Glauber dynamics of the Ising antiferromagnet on the martini lattice

Every site of the martini lattice, a honeycomb with every second site replaced by a triangle (each triangle site has 2 triangle bonds and 1 linking bond; each lone site has 3 linking bonds) has a spin + or −. A configuration's weight has a factor 4/5 per triangle bond with equal spins and 1/6 per linking bond with equal spins. At rate 1 each site is redrawn given the rest. Bound the generator's least nonzero decay rate Δ, for all large periodic systems whose sides are multiples of 6 cells.

All bounds and ranges are rounded outwards (lower limits down, upper ones up). The percentage width comes from the printed bounds.

Dobrushin's bound. A one-site difference between two coupled copies heals at rate 1. It spreads to a neighbour no faster than its influence, the total variation by which it changes that neighbour's law. So Δ ≥ 1 − Σ influence. Throughout, outside neighbours are treated as independent, even if shared or adjacent, which only adds cases. A site's law, as one neighbour (the partner) changes, with one row for each value of its odds:
other neighbours | odds +:− without the partner | P(+) if the partner is +, − | influence (decimals rounded up)
triangle site, triangle bond:
triangle +, linking + | 2:15 | 8/83, 1/7 | 27/581
triangle +, linking − | 24:5 | 96/121, 6/7 | 54/847
triangle −, linking + | 5:24 | 1/7, 25/121 | 54/847
triangle −, linking − | 15:2 | 6/7, 75/83 | 27/581
triangle site, linking bond:
triangle ++ | 16:25 | 8/83, 96/121 | 0.6971
triangle +− | 1:1 | 1/7, 6/7 | 5/7
triangle −− | 25:16 | 25/121, 75/83 | 0.6971
lone site, linking bond:
linking ++ | 1:36 | 1/217, 1/7 | 30/217
linking +− | 1:1 | 1/7, 6/7 | 5/7
linking −− | 36:1 | 6/7, 216/217 | 30/217
Here weighting triangle and lone sites 3:5 multiplies each term by the neighbour's weight over the site's, and 1 − max(2·54/847 + (5/3)·5/7, (9/5)·5/7) is about −0.32, so it fails.

Pairs. Minus the generator is a sum H of projectors hₓ = 1 − (conditional average over site x), which commute unless adjacent, so H² ≥ H + Σ{h,h′} over bonds. Also {h,h′} ≥ −c(th + h′/t) for any t > 0, with c the two sites' maximal correlation given the rest. The largest distinct values:
bond | their odds without each other | joint weights | c²
triangle | 24:5, 24:5 | [[576,150], [150,25]] | 8100²/(726·175·726·175) = 2916/717409
linking | 1:1, 1:1 | [[1,6], [6,1]] | 35²/(7·7·7·7) = 25/49
So the largest c on each bond equals the largest influence, and this gains nothing on Dobrushin.

Clusters. A semidefinite program shares the products in H² among the bonds and the connected sets of k sites, so that each set's Σb{h,h′} + Σah is ≥ 0 for every boundary. Then Δ ≥ 1 − Σa, summed over the sets that contain a site.
k | shapes | boundary cases | Δ ≥ (each a constant) | Δ ≥ (each a depends on the neighbours) | unknowns in the latter | seconds
2 | 2 | 19 | fails (≈ −0.30) | fails (≈ −0.099) | 20 | 0.02
3 | 3 | 59 | 0.0333 | 0.0775 | 66 | 0.1
4 | 4 | 107 | 0.0796 | 0.0846 | 110 | 1
5 | 5 | 241 | 0.0810 | 0.0858 | 190 | 9
Without the positive products of non-neighbours, k = 5 gives none.

Upper bound. Δ ≤ ⟨H²⟩/⟨H⟩ for any test function. Take Σεₓuₓ, with u = 1, −1 on +, − and ε having phases in multiples of π/3 whose differences have mean cosine −1/2 on triangle bonds and −1 on linking bonds (averaging over the pattern's symmetric images gives every such bond that mean), of size 1:3 on triangle and lone sites. With dₓ = hₓuₓ, the ratio is 1 + 2Σ_bonds Re(ε*ε′)⟨dd′⟩/Σ_sites |ε|²⟨d²⟩. Each average lies between its extremes over all boundary conditions of a surrounding patch:
patch | ⟨d²⟩ triangle | ⟨d²⟩ lone | ⟨dd′⟩ triangle | ⟨dd′⟩ linking | Δ ≤
6 sites (0.02 s) | 0.409 to 0.566 | 0.175 to 0.199 | 0.0238 to 0.0345 | 0.123 to 0.142 | 0.345
10 sites (0.03 s) | 0.465 to 0.503 | 0.182 to 0.195 | 0.025 to 0.0284 | 0.126 to 0.14 | 0.283
14 sites (0.04 s) | 0.47 to 0.497 | 0.182 to 0.195 | 0.0252 to 0.028 | 0.13 to 0.138 | 0.256
20 sites (0.9 s) | 0.479 to 0.49 | 0.186 to 0.195 | 0.0261 to 0.0269 | 0.132 to 0.138 | 0.239
Per cell, the last is 1 + (−3·0.0261 − 18·0.132)/(3·0.49 + 9·0.195). So 0.0858 ≤ Δ ≤ 0.239, a width of 64% of the upper bound.